Sharing the kinetic energy among the terms of the potential −0.25/r^(3/2) + r²

In the continuum in three dimensions, H = −∇² + V(r) (ħ = 1, mass ½), with V(r) = −0.25/r^(3/2) + r². Bound the lowest level E for ℓ = 0, ℓ = 1 and ℓ = 3 by splitting H into two one-term problems. Errors, in brackets, are relative to the kinetic energy.

Bounds are rounded outwards (lower ones down, upper ones up), and the scaled levels ε are rounded down. Errors come from the printed numbers.

Give each term a share x of T = −∇². The lowest level of a sum is at least the sum of the lowest levels, which by scaling are 0.00390625ε/x³ for −0.25/r^(3/2) and √x ε for r². Each ε is the level for coefficients of unit size. It depends on λ, where the centrifugal term is (λ² − ¼)/r². For r², ε = 2 + 2λ. Validated node counts bound ε from below in the other cases. The best shares make ⟨T⟩ equal in the pieces' own ground states. Next, λ²/r² can have its own shares y, so that a piece's kinetic part is proportional to x(−d²/dr² − 1/(4r²)) + yλ²/r², and its own λ is λ√(y/x). The best y make the pieces agree on ⟨1/r²⟩ too. Moments are uncertified, as is a piece's slack, which is its energy in the true state minus its lowest level. Errors are measured from the middle of the true level's interval.

For ℓ = 0, λ = 0.5, and the true level has 2.63108 < E < 2.63109, ⟨T⟩ ≈ 1.66 and ⟨1/r²⟩ ≈ 2.47. With ε = −0.29863 and 3, equal shares give −0.009 + 2.121, or E ≥ 2.11 (31%), and ⟨T⟩ ≈ 0.0560 and 2.12. Shares 0.213 and 0.787 give −0.1207 + 2.6614, or E ≥ 2.540 (5.5%), with ⟨T⟩ ≈ 1.70 and 1.69, and ⟨1/r²⟩ ≈ 4.10 and 2.25. With both kinds of share:
term | x | y | own λ | ε | level | ⟨1/r²⟩ | share of slack
−0.25/r^(3/2) | 0.066 | 0.382 | 1.2029 | −0.00763174 | −0.1037 | 2.54 | 88%
r² | 0.934 | 0.618 | 0.40672 | 2.81343 | 2.7190 | 2.54 | 12%
This sums to E ≥ 2.615 (0.97%), so y removes 82% of the error. The radial function exp(−½(r/b)²) has ⟨H⟩ ≈ 1.5/b² − 0.345684/b^(3/2) + 1.5b². At b = 0.955 that is 1.6447 − 0.3704 + 1.3680, so E ≤ 2.643 (0.72%). The radial function exp(−½(r/b)^1.8) has ⟨H⟩ ≈ 1.241215/b² − 0.312598/b^(3/2) + 1.82293b². At b = 0.866 that is 1.65505 − 0.38789 + 1.36712, so E ≤ 2.6343 (0.19%).

For ℓ = 1, λ = 1.5, and the true level has 4.824722 < E < 4.824723, ⟨T⟩ ≈ 2.57 and ⟨1/r²⟩ ≈ 0.694. With ε = −0.00265371 and 5, equal shares give −0.00008 + 3.536, or E ≥ 3.53 (50%), and ⟨T⟩ ≈ 0.000498 and 3.54. Shares 0.0589 and 0.9411 give −0.0507 + 4.8505, or E ≥ 4.799 (1.0%), with ⟨T⟩ ≈ 2.58 and 2.58, and ⟨1/r²⟩ ≈ 0.935 and 0.687. With both kinds of share:
term | x | y | own λ | ε | level | ⟨1/r²⟩
−0.25/r^(3/2) | 0.01 | 0.0794 | 4.2267 | −0.0000114621 | −0.04477 | 0.695
r² | 0.99 | 0.9206 | 1.4465 | 4.89293 | 4.86840 | 0.695
This sums to E ≥ 4.8236 (0.044%), so y removes 96% of the error. The radial function r exp(−½(r/b)^1.9) has ⟨H⟩ ≈ 2.2370047/b² − 0.1610415/b^(3/2) + 2.796367b². At b = 0.933 that is 2.569825 − 0.178696 + 2.434207, so E ≤ 4.82534 (0.024%).

For ℓ = 3, λ = 3.5, and the true level has 8.9045959 < E < 8.9045960, ⟨T⟩ ≈ 4.54 and ⟨1/r²⟩ ≈ 0.289. With ε = −0.000032362 and 9, equal shares give −1×10⁻⁶ + 6.364, or E ≥ 6.36 (56%), and ⟨T⟩ ≈ 6.07×10⁻⁶ and 6.36. Shares 0.017 and 0.983 give −0.02573 + 8.92317, or E ≥ 8.8974 (0.16%), with ⟨T⟩ ≈ 4.54 and 4.54, and ⟨1/r²⟩ ≈ 0.337 and 0.288. With both kinds of share:
term | x | y | own λ | ε | level | ⟨1/r²⟩
−0.25/r^(3/2) | 0.0025 | 0.0196 | 9.8000 | −0.0000000963207 | −0.024080 | 0.290
r² | 0.9975 | 0.9804 | 3.4699 | 8.93974 | 8.928558 | 0.289
This sums to E ≥ 8.90447 (0.0028%), so y removes 98% of the error. The radial function r³ exp(−½(r/b)²) has ⟨H⟩ ≈ 4.5/b² − 0.09506301/b^(3/2) + 4.5b². At b = 0.996 that is 4.5362172 − 0.0956363 + 4.4640720, so E ≤ 8.904653 (0.0013%).